The order of the levels of a sum of two powers

In the continuum in three dimensions, H = −∇² + V(r) (ħ = 1, mass ½), with V(r) = r^(1/3) − 4/r. A level's label starts with its number of radial nodes plus one. In what order do the lowest levels come, and how short a proof does each step have?

Bounds are rounded outwards (lower ones down, upper ones up), and each staircase's heights away from the curve that it bounds, sometimes with an extra margin. Gaps between levels come from the printed numbers.

At a fixed energy ε, w = √r times the radial function obeys w″ = Qw in the variable ln r, with Q = (ℓ + ½)² + r²(V − ε). By Sturm's theorem its zeros count the sector's levels below ε, and raising Q can only remove zeros. So a staircase above Q can prove that one level is below ε, and a staircase below Q that the next is above. The table lists consecutive levels from a validated integration, with the running number of states, not counting spin. It then gives the uncertified kinetic energy, the gap to the next level, between the middles of their intervals and relative to the lower one's kinetic energy, a separating ε, and the fewest steps found for the two staircases, with at most 60 each and round radii.

level | E between | states | ⟨T⟩ | gap | ε | steps
1s | −3.131 and −3.130 | 1 | 4.28 | 80% | −1 | 5 + 2
1p | 0.2856 and 0.2857 | 4 | 1.38 | 6.0% | – | none found
2s | 0.3689 and 0.3690 | 5 | 1.41 | 56% | 0.9 | 8 + 3
1d | 1.1516 and 1.1517 | 10 | 0.876 | 9.7% | 1.19 | 25 + 36
2p | 1.2367 and 1.2368 | 13 | 0.899 | 6.2% | – | none found
3s | 1.2926 and 1.2927 | 14 | 0.921 | 32% | 1.5 | 15 + 4
1f | 1.5891 and 1.5892 | 21 | 0.706 | 11% | 1.63 | 16 + 30
2d | 1.6659 and 1.6660 | 26 | 0.722 | 9.1% | 1.69 | 55 + 45
3p | 1.7313 and 1.7314 | 29 | 0.741 | – | – | –

Three of these pairs of staircases are written out below. On a step of height ±k², let a be k times its length in ln r. Then y = w′/w becomes k(y + k tanh a)/(k + y tanh a) for +k², and k(y − k tan a)/(k + y tan a) for −k². A finite first step starts w at y = k, and the last step adds a zero if it's entered with y < −k. A wall is an infinitely high step, which starts w at zero or ends the count. Each row gives the radius where a step ends, its height (proved in interval arithmetic), a, the new y and the zeros so far. The proof itself uses unrounded a and y.

For 1s < −1, Q = 0.25 − 4r + r² + r^(7/3), and a staircase above Q must give at least one zero:
r | height | a | y | zeros
0.175 | 0.26 | – | 0.5099 | 0
0.39 | −0.4 | 0.5068 | 0.1097 | 0
1.45 | −1.04 | 1.339 | −2.894 | 0
2.5 | 4.99 | 1.217 | 11.77 | 1
∞ | wall | – | – | 1

For 1p > −1, Q = 2.25 − 4r + r² + r^(7/3), and a staircase below Q must give no zeros:
r | height | a | y | zeros
8.3 | 0.239 | – | 0.4889 | 0
∞ | 177.421 | – | k ≈ 13.32 | 0

For 2s < 0.9, Q = 0.25 − 4r − 0.9r² + r^(7/3), and a staircase above Q must give at least two zeros:
r | height | a | y | zeros
0.145 | 0.26 | – | 0.5099 | 0
0.31 | −0.33 | 0.4365 | 0.1711 | 0
0.53 | −1.01 | 0.5390 | −0.3902 | 0
1.7 | −1.89 | 1.602 | 4.320 | 1
3.7 | −5.69 | 1.855 | −2.402 | 1
4.7 | −1.42 | 0.2851 | −6.720 | 1
7.2 | 24.9 | 2.128 | 6.049 | 2
∞ | wall | – | – | 2

For 1d > 0.9, Q = 6.25 − 4r − 0.9r² + r^(7/3), and a staircase below Q must give no zeros:
r | height | a | y | zeros
1.4 | 1.078 | – | 1.038 | 0
4.9 | −0.962 | 1.229 | −0.4320 | 0
∞ | 5.821 | – | k ≈ 2.413 | 0

For 3s < 1.5, Q = 0.25 − 4r − 1.5r² + r^(7/3), and a staircase above Q must give at least three zeros:
r | height | a | y | zeros
0.11 | 0.3 | – | 0.5477 | 0
0.205 | −0.2 | 0.2784 | 0.3110 | 0
0.295 | −0.6 | 0.2819 | 0.07764 | 0
0.41 | −1 | 0.3292 | −0.2572 | 0
0.59 | −1.5 | 0.4458 | −0.9363 | 0
1.45 | −2.3 | 1.364 | 4.207 | 1
1.85 | −6.3 | 0.6115 | 1.125 | 1
2.25 | −8 | 0.5536 | −0.5004 | 1
3.6 | −9.7 | 1.464 | 59.46 | 2
5.5 | −13.7 | 1.569 | −0.2226 | 2
6.4 | −10.7 | 0.4957 | −2.068 | 2
7.4 | −4.7 | 0.3147 | −4.022 | 2
8.4 | 4.3 | 0.2628 | −6.957 | 2
10.5 | 34.3 | 1.307 | 73.98 | 3
∞ | wall | – | – | 3

For 1f > 1.5, Q = 12.25 − 4r − 1.5r² + r^(7/3), and a staircase below Q must give no zeros:
r | height | a | y | zeros
2.25 | 2.28 | – | 1.510 | 0
3.1 | −0.56 | 0.2398 | 0.8886 | 0
7.4 | −2.7 | 1.430 | −2.222 | 0
∞ | 7.22 | – | k ≈ 2.687 | 0